Exactly solvable pieces for the SU(5) Heisenberg model on the simple cubic lattice

SU(5) spins, each with five colours, sit on the infinite simple cubic lattice. Its 3D cell has one site (A), and A(1,0,0) is A shifted by (1,0,0) cells. Each cell's three bonds are equivalent, with J = 1: A–A(1,0,0), A–A(0,1,0), A–A(0,0,1).
H = Σ J Pᵢⱼ counts each bond once, and Pᵢⱼ swaps two sites' colours. Bound the ground-state energy per site, e.

Decimal bounds are rounded outwards (lower ones down, upper ones up). Gaps and percentages come from the printed numbers.

Let p be the mean of ⟨P⟩ over the bonds. There are 3 bonds per site, so e = 3p. An operator inequality on a small piece, averaged over its symmetry copies, constrains p in any state. Minimizing e under such constraints gives a lower bound. A piece's sites are numbered as listed. The sum C of all swaps within a set equals Σ (column − row) over the boxes of its Young diagram, which has at most five rows, and subsets' diagrams combine by the Littlewood–Richardson rule. Diagrams are given by row lengths, in the order of the C terms.

Single bonds allow −1 ≤ p ≤ 1, so e ≥ −3, with the optimum p = −1.

Stars.
(a) On the six-arm star {A, A(1,0,0), A(−1,0,0), A(0,1,0), A(0,−1,0), A(0,0,1), A(0,0,−1)}, P₁₂+P₁₃+P₁₄+P₁₅+P₁₆+P₁₇ = C(1…7) − C(2…7) has minimum −4, at [2,2,1³] [2,2,1,1] (C = −9, −5) and [3,1⁴] [3,1³] (C = −7, −3), and next −3, for example at [2³,1] [2³] (C = −6, −3). Its six bonds give 6p ≥ −4, which the last optimum's −6 violates.
By (a), e = (1/2)(6p) ≥ −2, now at p = −2/3.

Complete multipartite pieces gain nothing, as p = −2/3 still satisfies the one inequality kept for these pieces: 4p ≥ −4, from equal weights on the square {A, A(1,1,0), A(1,0,0), A(0,1,0)} (opposite corners first).

Trial states give upper bounds.
A group of n sites, antisymmetrized in n colours, has P = −1 inside. Between groups of n and m sites with s colours in common, ⟨P⟩ = s/(nm).
Colour {A, A(−1,0,0), A(0,−1,0), A(−1,−1,0)} with 1,2,3,4, {A(0,0,1), A(−1,0,1), A(0,1,1), A(−1,1,1)} with 1,2,3,5 and {A(0,0,4), A(−1,0,4), A(0,−1,4), A(−1,−1,4)} with 1,2,4,5, and repeat by (2,−1,−1), (1,2,0) and (1,0,2). Then p = (12 × (−1) + 21 × 3/16 + 3 × 1/4)/36 = −13/64, so e ≤ −39/64 < −0.6093.
Colour {A, A(−1,0,0), A(0,1,0), A(0,−1,0), A(−1,1,0)} with 1,2,3,4,5, and repeat by (1,0,1), (1,−1,−1) and (0,2,−1). Then p = (5 × (−1) + 10 × 1/5)/15 = −1/5, so e ≤ −3/5 = −0.6.
Random colours have e = 3/5, and the first state gains 387/320 on that.

Each row keeps the pieces above it, except in the last column. Gaps run from the exact fractions above to the −39/64 of the first state, relative to that gain.
pieces added | inequalities kept for these pieces (the strongest for each left side) | e ≥ | gap | e ≥ from these and single bonds
single bonds | 2 | −3.0000 | 198% | −3.0000
stars | 1 | −2.0000 | 115% | −2.0000
complete multipartite pieces | 1 | −2.0000 | 115% | −3.0000

So −2.0000 ≤ e ≤ −0.6093.

With unweighted pieces alone, the bound depends on the number of colours as follows:
colours | inequalities that decide | e ≥
2 | 6p ≥ −1 (six-arm star) | −1/2
3 | 6p ≥ −2 (six-arm star) | −1
4 | 6p ≥ −3 (six-arm star) | −3/2
5 | 6p ≥ −4 (six-arm star) | −2
6 | 6p ≥ −5 (six-arm star) | −5/2
8 | p ≥ −1 (bond) | −3